Spin conditions in density-matrix bounds: the 1-chlorovinyl radical (H₂CCCl), (5e, 5o)

The model geometry is planar Cs, with these bond lengths in Å: C1–C2 1.32; C2–Cl 1.67; C1–H1 1.09; C1–H2 1.09. Angles: Cl–C2–C1 135°, H1–C1–C2 122°, H2–C1–C2 120°. Dihedral: H1–C1–C2–Cl 0°. H is the Coulomb Hamiltonian of 5 electrons in the 5 natural orbitals of a ²A′ CASSCF/cc-pVDZ solution, with 13 inner orbitals (11 a′, 2 a″) kept full. This finite model is defined by its integrals in double precision, and its lower bounds say nothing about the continuum.

Orbitals (Cs labels; main atomic weights):
1 (a′): σ(C1–H2); H2 1s 42%, C1 2p 41%
2 (a″): π(C1–C2); C1 2p 52%, C2 2p 47%
3 (a′): on C2; C2 2p 69%, C2 2s 18%
4 (a″): π*(C1–C2); C2 2p 49%, C1 2p 48%
5 (a′): σ*(C1–H2); H2 1s 54%, C1 2p 25%

The determinant Φ with occupations |22100⟩ and unpaired spins up lies at −536.3107 hartree. E is H's lowest doublet eigenvalue, in millihartree (mEh) from there, and −E will be called the correlation energy. How much does each way of imposing the spin tighten the lower bound, and can the bounds order the doublet and the quartet of this H?

Energy bounds are rounded outwards (lower ones down, upper ones up). The gaps and percentages that follow come from the printed numbers.

⟨H⟩ is linear in the one- and two-electron density matrices (the moments), so its minimum under conditions that every state obeys is a lower bound, here certified in interval arithmetic. The minimizing moments are called the optimum. With annihilators a, occupations n = a†a and their total N, ⟨B†B⟩ ≥ 0 for any linear combination B of monomials aa (D), a†a† (Q) or a†a (G). For aaa (T1) or a†aa (T2), the three-electron terms cancel in ⟨B†B + BB†⟩ ≥ 0. T2′ is ⟨B†B + CC†⟩ ≥ 0, where C is of type a†aa and B adds single annihilators to it.

Full CI (39 ²A′ functions) gives a state Ψ with the leading weights |22100⟩ 0.937, |20120⟩ 0.039, |21110⟩ 0.013, |02102⟩ 0.0074, |11111⟩ 0.0021, |11210⟩ 0.00042 and occupations 1.981, 1.905, 1.000, 0.095, 0.018. Ψ proves E ≤ −49.907 and is numerically exact, so a lower bound's gap to that is its own slack. The lowest quartet (⁴A′, led by |21110⟩ 0.988, |01112⟩ 0.0082) is at most 131.219 and the lowest sextet (⁶A′, led by |11111⟩ 1.00) is at most 823.3.

With only ⟨X(N − 5)⟩ = 0, for X = 1 or a†a, every spin is admitted. ⟨X(S_z − 1/2)⟩ = 0 admits every S ≥ 1/2. ⟨S²⟩ = 3/4 can also be put on spin-averaged moments. One can also fix ⟨S²⟩ together with any S_z of the doublet. In the top component, S_z = 1/2, which is Ψ's and has 3 ↑ and 2 ↓ electrons, ⟨S₋S₊⟩ = 3/4 − 1/2×3/2 = 0, so ⟨XS₊⟩ = 0 as well.

Lower bounds on E, with gaps over the correlation energy:
imposed | moments | DQG | DQG+T1 | DQG+T1+T2′ | seconds | ⟨S²⟩ at DQG
no spin | 106 | −55.78 (12%) | −50.518 (1.2%) | −50.020 (0.23%) | 0.06/0.08/0.2 | 0.76
S², averaged | 106 | −55.77 (12%) | −50.359 (0.91%) | −50.020 (0.23%) | 0.07/0.09/0.3 | 0.75
S_z = 1/2 alone | 249 | −52.14 (4.5%) | −50.029 (0.24%) | −49.919 (0.024%) | 0.07/0.1/0.6 | 0.75
S², S_z = 1/2, S₊ | 249 | −52.11 (4.4%) | −50.026 (0.24%) | −49.918 (0.022%) | 0.1/0.2/0.7 | 0.75

The top component closes 62% of the averaged DQG gap.

Even in the top component, the DQG optimum violates T1, for example on orbitals 1 [σ(C1–H2)], 2 [π(C1–C2)], 4 [π*(C1–C2)] and 5 [σ*(C1–H2)]. Take B₁ = a₅↓a₅↑a₂↓ and B₂ = a₅↓a₄↑a₁↓ (braces are anticommutators).
rounded mean of | Ψ | DQG
{B₁†, B₁} = n₂↓n₅↑n₅↓ + (1−n₂↓)(1−n₅↑)(1−n₅↓) = 1 − n₂↓ − n₅↑ − n₅↓ + n₂↓n₅↑ + n₂↓n₅↓ + n₅↑n₅↓ | 0.0575 | 0.0561
{B₂†, B₂} = n₁↓n₄↑n₅↓ + (1−n₁↓)(1−n₄↑)(1−n₅↓) | 0.0010 | 0.0000
{B₁†, B₂} = [n₅↓ + (1−n₅↓)]a†₂↓a†₅↑a₄↑a₁↓ = a†₂↓a†₅↑a₄↑a₁↓ | −0.0057 | −0.0080
In the last column B₂ has a mean square of about zero, which by Cauchy–Schwarz leaves no room for such a cross term. For B = B₁ + 5B₂, ⟨B†B + BB†⟩ = 0.0561 + 25×0.0000 − 10×0.0080 = −0.0239, against 0.0255 in Ψ. Alone, this 2×2 block gives E ≥ −52.02, closing 4.1% of the gap.

There too, the DQG optimum violates T2, for example on orbitals 1 [σ(C1–H2)], 2 [π(C1–C2)], 4 [π*(C1–C2)] and 5 [σ*(C1–H2)]. Take B₁ = a†₁↑a₅↑a₂↓ and B₂ = a†₁↑a₄↑a₁↓.
rounded mean of | Ψ | DQG
{B₁†, B₁} = (1−n₁↑)n₂↓n₅↑ + n₁↑(1−n₂↓)(1−n₅↑) = n₁↑ − n₁↑n₂↓ − n₁↑n₅↑ + n₂↓n₅↑ | 0.0576 | 0.0562
{B₂†, B₂} = (1−n₁↑)n₁↓n₄↑ + n₁↑(1−n₁↓)(1−n₄↑) | 0.0012 | −0.0002
{B₁†, B₂} = [(1−n₁↑) + n₁↑]a†₂↓a†₅↑a₄↑a₁↓ = a†₂↓a†₅↑a₄↑a₁↓ | −0.0057 | −0.0080
The last column's −0.0002 for B₂ is already impossible, and the cross term makes it worse. For B = B₁ + 5B₂, ⟨B†B + BB†⟩ = 0.0562 − 25×0.0002 − 10×0.0080 = −0.0288, against 0.0306 in Ψ. Alone, this 2×2 block gives E ≥ −52.09, closing 0.9% of the gap.

With averaged moments, the DQG optimum violates T1, for example on orbitals 2 [π(C1–C2)], 3 [on C2] and 4 [π*(C1–C2)]. Take B₁ = a₄↓a₄↑a₃↑ and B₂ = a₄↑a₃↓a₂↑.
rounded mean of | averaged Ψ | DQG
{B₁†, B₁} = n₃↑n₄↑n₄↓ + (1−n₃↑)(1−n₄↑)(1−n₄↓) = 1 − n₃↑ − n₄↑ − n₄↓ + n₃↑n₄↑ + n₃↑n₄↓ + n₄↑n₄↓ | 0.492 | 0.496
{B₂†, B₂} = n₂↑n₃↓n₄↑ + (1−n₂↑)(1−n₃↓)(1−n₄↑) | 0.009 | 0.002
{B₁†, B₂} = −[n₄↑ + (1−n₄↑)]a†₃↑a†₄↓a₃↓a₂↑ = −a†₃↑a†₄↓a₃↓a₂↑ | 0.054 | 0.069
In the last column the cross term's size exceeds the Cauchy–Schwarz limit √(0.496×0.002) = 0.031. For B = B₁ − 5B₂, ⟨B†B + BB†⟩ = 0.496 + 25×0.002 − 10×0.069 = −0.144, against 0.177 in the averaged Ψ.

The quartet is bounded with averaged moments and ⟨S²⟩ = 15/4. With the top component's bounds and the two trial energies, that encloses its height above the doublet.
conditions | quartet ≥ | at least | at most
DQG | 125.82 | 125.82 − (−49.907) = 175.727 | 131.219 − (−52.11) = 183.329
DQG+T1 | 130.988 | 130.988 − (−49.907) = 180.895 | 131.219 − (−50.026) = 181.245
DQG+T1+T2′ | 131.169 | 131.169 − (−49.907) = 181.076 | 131.219 − (−49.918) = 181.137
DQG proves that the doublet is the lower of the two in these orbitals, and the last rung pins the splitting to a width of 0.061, or 0.034% of the trial energies' difference.